Intermediate Hamiltonians for a sum of two powers

In the continuum in three dimensions, H = −∇² + V(r) (ħ = 1, mass ½), with V(r) = r² + 0.2r^(3/2). Bound the lowest level E with ℓ = 2 and with ℓ = 3, by splitting off a solvable harmonic Hamiltonian H₀ and projecting the rest on N functions. Errors, in brackets, are relative to the kinetic energy.

Bounds are rounded outwards (lower ones down, upper ones up). Errors come from the printed numbers; those marked "under" are worst cases, rounded up.

Write H = H₀ + W with W > 0. By Cauchy–Schwarz, W ≥ Σ|i⟩(B⁻¹)ᵢⱼ⟨j| for any N functions, where Bᵢⱼ = ⟨i|1/W|j⟩. Bazley takes H₀'s lowest eigenstates, so the levels are bounded below by those of an N×N matrix, but capped at the first level of H₀ that is left out. Ritz's upper bound uses ⟨i|W|j⟩ in place of B⁻¹. Integrals and eigenvalues are enclosed in interval arithmetic, and errors are measured from the middle of a validated node count's interval. The tables give that matrix's lowest eigenvalue, the cap, and the resulting bounds.

For ℓ = 2, 7.48895897 < E < 7.48895898, with a kinetic energy near 3.68, and the next level is between 11.673964 and 11.673965, with a kinetic energy near 5.75. The base potential r² leaves W = 0.2r^(3/2). H₀'s levels begin 7, 11 and 15, and its first two reduced radial functions are r³e^(−r²/2) and (1 − 2r²/7)r³e^(−r²/2). In the first, ⟨1/W⟩ ≈ 2.419786, whose inverse 0.413260 replaces ⟨W⟩ ≈ 0.498598. For N = 2, with normalized functions, B ≈ [[2.419786, 0.9700724], [0.9700724, 2.290154]] and B⁻¹ ≈ [[0.497790, −0.210856], [−0.210856, 0.525967]].
N | matrix's lowest | cap | lower | Ritz | lower, next level
1 | 7.4133 | 11 | 7.413 (2.1%) | 7.4986 (0.26%) | 11.00 (12%)
2 | 7.48678 | 15 | 7.4867 (0.061%) | 7.48908 (0.0033%) | 11.53 (2.5%)
3 | 7.488768 | 19 | 7.48876 (0.0054%) | 7.4889645 (0.00015%) | 11.6684 (0.097%)
4 | 7.4889181 | 23 | 7.488918 (0.0011%) | 7.48895971 (0.000020%) | 11.67344 (0.0091%)
6 | 7.48895327 | 31 | 7.4889532 (0.00016%) | 7.488959027 (1.4×10⁻⁶%) | 11.673925 (0.00069%)

Lowering the base to r² − 6 makes W more nearly constant, but lowers the caps. In its lowest state, ⟨1/W⟩ ≈ 0.1540235, whose inverse 6.49252 replaces ⟨W⟩ ≈ 6.49860. For N = 2, with normalized functions, B ≈ [[0.15402346, 0.0046315626], [0.0046315626, 0.15000786]] and B⁻¹ ≈ [[6.498551, −0.2006458], [−0.2006458, 6.672512]].
N | matrix's lowest | cap | lower | Ritz | lower, next level
1 | 7.49252 | 5 | 5.00 (68%) | 7.4986 (0.26%) | 5.00 (116%)
2 | 7.4889280 | 9 | 7.488928 (0.00084%) | 7.48908 (0.0033%) | 9.00 (47%)
3 | 7.48895378 | 13 | 7.4889537 (0.00014%) | 7.4889645 (0.00015%) | 11.673885 (0.0014%)
4 | 7.48895777 | 17 | 7.4889577 (0.000035%) | 7.48895971 (0.000020%) | 11.673949 (0.00027%)
The cap sets the lower bound on E at N = 1.
The lowered base gives the better lower bound on E at N = 2, 3 and 4.

For ℓ = 3, 9.59436992 < E < 9.59436993, with a kinetic energy near 4.72, and the next level is between 13.769217 and 13.769218, with a kinetic energy near 6.79. With the base r², H₀'s levels begin 9, 13 and 17, and its first two reduced radial functions are r⁴e^(−r²/2) and (1 − 2r²/9)r⁴e^(−r²/2). In the first, ⟨1/W⟩ ≈ 1.90126, whose inverse 0.525967 replaces ⟨W⟩ ≈ 0.605441. For N = 2, with normalized functions, B ≈ [[1.90126, 0.672197], [0.672197, 1.82204]] and B⁻¹ ≈ [[0.604862, −0.223149], [−0.223149, 0.631161]].
N | matrix's lowest | cap | lower | Ritz | lower, next level
1 | 9.52597 | 13 | 9.525 (1.5%) | 9.606 (0.25%) | 13.00 (11%)
2 | 9.59253 | 17 | 9.5925 (0.040%) | 9.59450 (0.0028%) | 13.64 (1.9%)
3 | 9.594244 | 21 | 9.59424 (0.0028%) | 9.5943749 (0.00011%) | 13.7643 (0.072%)
4 | 9.5943482 | 25 | 9.594348 (0.00046%) | 9.59437046 (0.000011%) | 13.76884 (0.0056%)
6 | 9.59436771 | 33 | 9.5943677 (0.000047%) | 9.594369951 (under 7×10⁻⁷%) | 13.769197 (0.00030%)

Lowering the base to r² − 6 makes W more nearly constant, but lowers the caps. In its lowest state, ⟨1/W⟩ ≈ 0.1515478, whose inverse 6.59858 replaces ⟨W⟩ ≈ 6.60544. For N = 2, with normalized functions, B ≈ [[0.15154778, 0.0048105813], [0.0048105813, 0.14791627]] and B⁻¹ ≈ [[6.605398, −0.2148229], [−0.2148229, 6.767568]].
N | matrix's lowest | cap | lower | Ritz | lower, next level
1 | 9.59858 | 7 | 7.00 (55%) | 9.606 (0.25%) | 7.00 (99.7%)
2 | 9.5943397 | 11 | 9.594339 (0.00066%) | 9.59450 (0.0028%) | 11.00 (41%)
3 | 9.59436556 | 15 | 9.5943655 (0.000094%) | 9.5943749 (0.00011%) | 13.769138 (0.0012%)
The cap sets the lower bound on E at N = 1.
The lowered base gives the better lower bound on E at N = 2 and 3.